SU(2) electrons at fillings 1/2, 2/3 and 11/10 of the lowest Landau level, in a square quantum well

Electrons with two degenerate flavours on the infinite plane are confined to the lowest Landau level, with ν particles per flux quantum. Lengths are in magnetic lengths ℓ, and energies in e²/ℓ. The heights z and z′ are averaged over the lowest subband of a well of width 4, with density ∝ sin²(πz/4). The pair potential is v(r) = ⟨1/√(r² + (z − z′)²)⟩, with transform v̂(k) = (2π/k)⟨exp(−k|z − z′|)⟩. We bound ε, the least interaction energy per particle less the uniform mean field, over all flavour states, in this projected model.

Bounds are rounded outwards: lower ones and their terms down, and upper ones (the trial states' energies) up. Gaps and percentages come from the printed numbers.

The guiding centres Rⱼ have a structure factor s = ⟨|Σⱼ exp(ik·Rⱼ)|²⟩/N ≥ 0, averaged over angles and without the mean density's peak. Write x = k² and [f] = ∫s f exp(−x/2) dx. A particle has on average aₘ = 2ν − 2(−1)ᵐ + [Lₘ] ≥ 0 partners of relative angular momentum m, with Laguerre's Lₘ(x). Swapping a pair's flavours gives −(−1)ᵐ, so the SU(2) generators' structure factor, also nonnegative, has moments [Lₘ]′ = 3 − (3/2)aₘ for even m and −3 + (1/2)aₘ for odd m. Pairs of holes can't be negative in number either, so aₘ ≥ 12 − 12/ν for odd m and 4 − 4/ν for even m. With U = v̂/(4π), ε = ε₀ + [U]/2, where ε₀ = −½∫U exp(−x/2) dx = −0.39275, rounded down. Since s ≥ 0, any W ≤ U has [W] ≤ [U], and any Y ≥ 0 has [Y] ≥ 0. A certificate is a W whose moment the constraints bound from below. Interval arithmetic proves each inequality for all x > 0.

ν = 1/2.
W = 0.134L₀ + 0.018L₁ = 0.152 − 0.018x ≤ U

x | 0.5 | 1 | 2 | 4 | 7 | 10 | 15
U | 0.4271 | 0.2550 | 0.1463 | 0.0807 | 0.0487 | 0.0349 | 0.0238
W | 0.1430 | 0.1340 | 0.1160 | 0.0800 | 0.0260 | −0.0280 | −0.1180

So [W] = 0.232 − 0.304ν + 0.134a₀ + 0.018a₁, and ε ≥ −0.3928 + 0.0400 = −0.3528.

ν = 2/3.
W = 0.099L₀ + 0.009L₁ = 0.108 − 0.009x ≤ U

x | 0.5 | 1 | 2 | 4 | 6 | 10 | 15
U | 0.4271 | 0.2550 | 0.1463 | 0.0807 | 0.0561 | 0.0349 | 0.0238
W | 0.1035 | 0.0990 | 0.0900 | 0.0720 | 0.0540 | 0.0180 | −0.0270

So [W] = 0.18 − 0.216ν + 0.099a₀ + 0.009a₁, and ε ≥ −0.39275 + 0.01800 = −0.37475.

ν = 11/10.
W = 0.0539L₀ − 0.00009L₁ − 0.00069L₂ + 0.000005L₃ = 0.053125 + 0.001455x − 0.000675x²/2 − 0.000005x³/6 ≤ U
Y = 0.00032L₀ − 0.00018L₁ + 0.00046L₂ − 0.00001L₃ = 0.00059 − 0.00071x + 0.00043x²/2 + 0.00001x³/6 ≥ 0

x | 0.5 | 1 | 1.6 | 4 | 8.5 | 15
U | 0.4271 | 0.2550 | 0.1757 | 0.0807 | 0.0407 | 0.0238
W | 0.0538 | 0.0542 | 0.0546 | 0.0535 | 0.0406 | −0.0038
Y | 0.0003 | 0.0001 | 0.00001 | 0.0013 | 0.0111 | 0.0439

So [W] − [Y]′ ≥ 0.00659 + 0.05438(a₀ − 4/11) + 0.00001(a₃ − 12/11), and ε ≥ −0.39275 + 0.00329 = −0.38946.

Upper bounds come from Hartree–Fock states with full flavours and one partly filled. Uniform occupation f of a flavour gives its particles fε₀.

State | ν = 1/2 | ν = 2/3 | ν = 11/10
uniform occupation | −0.196 | −0.2618 | −0.3606
stripes | −0.301 (period 4.2) | −0.3292 (period 4.5) | −0.3725 (period 6.9)
triangular Wigner crystal | −0.310 | −0.3404 (of holes) | −0.3753
triangular crystal of 2-particle bubbles | −0.305 | −0.3277 (of holes) | −0.3664

Optimized lower bounds follow, first from the pair constraints up to a given m, and last with one group of them left out.

Constraints | ν = 1/2 | ν = 2/3 | ν = 11/10 | Time
s ≥ 0 alone | −0.393 | −0.3928 | −0.3928 | –
m ≤ 1 | −0.353 | −0.3741 | −0.3913 | 0.04 s
m ≤ 3 | −0.353 | −0.3741 | −0.3895 | 0.05 s
m ≤ 5 | −0.353 | −0.3733 | −0.3894 | 0.07 s
m ≤ 7 | −0.353 | −0.3724 | −0.3893 | 0.09 s
m ≤ 11 | −0.353 | −0.3720 | −0.3892 | 0.1 s
m ≤ 15 | −0.353 | −0.3718 | −0.3892 | 0.2 s
m ≤ 19 | −0.352 | −0.3717 | −0.3892 | 0.2 s
m ≤ 19 without aₘ ≥ 0 | −0.393 | −0.3928 | −0.3892 | –
m ≤ 19 without the flavour channel | −0.352 | −0.3737 | −0.3894 | –
m ≤ 19 without hole pairs | – | – | −0.3928 | –

With gaps relative to the best trial energy:
At ν = 1/2, −0.352 ≤ ε ≤ −0.310 (14%); at maximal polarization, the pair constraints of the one partly filled flavour give ε ≥ −0.350.
At ν = 2/3, −0.3717 ≤ ε ≤ −0.3404 (9.2%); at maximal polarization, the pair constraints of the one partly filled flavour give ε ≥ −0.3542.
At ν = 11/10, −0.3892 ≤ ε ≤ −0.3753 (3.7%); at maximal polarization, the pair constraints of the one partly filled flavour give ε ≥ −0.3759.

The first amplitudes at the relaxations' optima are uncertified, and 0 means under 0.0005.

m | 0 | 1 | 2 | 3 | 4 | 5 | 6 | 7
pseudopotential Vₘ | 0.619 | 0.397 | 0.312 | 0.265 | 0.235 | 0.213 | 0.196 | 0.182
ν = 1/2: aₘ with pair constraints | 0 | 0 | 0.20 | 4.68 | 1.08 | 0 | 0 | 0
in the best trial state | 0 | 1.18 | 0 | 2.57 | 0 | 1.99 | 0 | 1.50
ν = 2/3: aₘ with pair constraints | 0 | 0.40 | 3.02 | 2.79 | 0 | 0 | 0 | 3.34
in the best trial state | 0 | 2.14 | 0 | 2.70 | 0 | 3.04 | 0 | 2.76
ν = 11/10: aₘ with pair constraints | 0.36 | 3.08 | 2.98 | 1.48 | 0.87 | 3.60 | 1.01 | 5.60